Glauber dynamics of a lattice gas on the square bilayer

Every site of the square bilayer (each site has 4 in-plane bonds and 1 interlayer bond) has a particle (●) or none (○). A configuration's weight has a factor 0 per in-plane bond with both ends occupied, 1/2 per interlayer bond with both ends occupied and 1/5 per particle. At rate 1 each site is redrawn given the rest. Bound the generator's least nonzero decay rate Δ, for all large periodic systems whose sides are multiples of 6 cells.

All bounds and ranges are rounded outwards (lower limits down, upper ones up). The percentage width comes from the printed bounds.

Dobrushin's bound. A one-site difference between two coupled copies heals at rate 1. It spreads to a neighbour no faster than its influence, the total variation by which it changes that neighbour's law. So Δ ≥ 1 − Σ influence. Throughout, outside neighbours are treated as independent, even if shared or adjacent, which only adds cases. A site's law, as one neighbour (the partner) changes, with one row for each value of its odds:
other neighbours | odds ●:○ without the partner | P(●) if the partner is ●, ○ | influence
in-plane bond:
in-plane ●●●, interlayer ● | 0:1 | 0, 0 | 0
in-plane ○○○, interlayer ● | 1:10 | 0, 1/11 | 1/11
in-plane ○○○, interlayer ○ | 1:5 | 0, 1/6 | 1/6
interlayer bond:
in-plane ●●●● | 0:1 | 0, 0 | 0
in-plane ○○○○ | 1:5 | 1/11, 1/6 | 5/66
Here 1 − (4·1/6 + 1·5/66) gives Δ ≥ 17/66.

Pairs. Minus the generator is a sum H of projectors hₓ = 1 − (conditional average over site x), which commute unless adjacent, so H² ≥ H + Σ{h,h′} over bonds. Also {h,h′} ≥ −c(h + h′), with c the two sites' maximal correlation given the rest. The largest distinct values:
bond | their odds without each other | joint weights | c²
in-plane | 1:5, 1:5 | [[0,1], [1,5]] | 1²/(1·6·1·6) = 1/36
interlayer | 1:5, 1:5 | [[1,10], [10,50]] | 50²/(11·60·11·60) = 25/4356
So the largest c on each bond equals the largest influence, and this gains nothing on Dobrushin.

Clusters. A semidefinite program shares the products in H² among the bonds and the connected sets of k sites, so that each set's Σb{h,h′} + Σah is ≥ 0 for every boundary. Then Δ ≥ 1 − Σa, summed over the sets that contain a site.
k | shapes | boundary cases | Δ ≥ (each a constant) | Δ ≥ (each a depends on the neighbours) | unknowns in the latter | seconds
2 | 2 | 7 | 0.257 | 0.287 | 4 | 0.02
3 | 2 | 35 | 0.318 | 0.342 | 19 | 0.05
4 | 7 | 184 | 0.369 | 0.388 | 59 | 0.2
Without the positive products of non-neighbours, k = 4 gives 0.312.

Upper bound. Δ ≤ ⟨H²⟩/⟨H⟩ for any test function. Take Σεₓuₓ, with u = 1, 0 on ●, ○ and ε alternating in sign. With dₓ = hₓuₓ, the ratio is 1 + 2Σ_bonds Re(ε*ε′)⟨dd′⟩/Σ_sites |ε|²⟨d²⟩. Each average lies between its extremes over all boundary conditions of a surrounding patch:
patch | ⟨d²⟩ | ⟨dd′⟩ in-plane | ⟨dd′⟩ interlayer | Δ ≤
10 sites (0.02 s) | 0.068 to 0.139 | 0.0069 to 0.0199 | 0.00284 to 0.00987 | 0.782
14 sites (0.05 s) | 0.068 to 0.135 | 0.0069 to 0.0199 | 0.00284 to 0.00987 | 0.775
20 sites (0.8 s) | 0.0682 to 0.0939 | 0.0069 to 0.0184 | 0.00284 to 0.00816 | 0.676
Per cell, the last is 1 + (−8·0.0069 − 2·0.00284)/(2·0.0939). So 0.388 ≤ Δ ≤ 0.676, a width of 43% of the upper bound.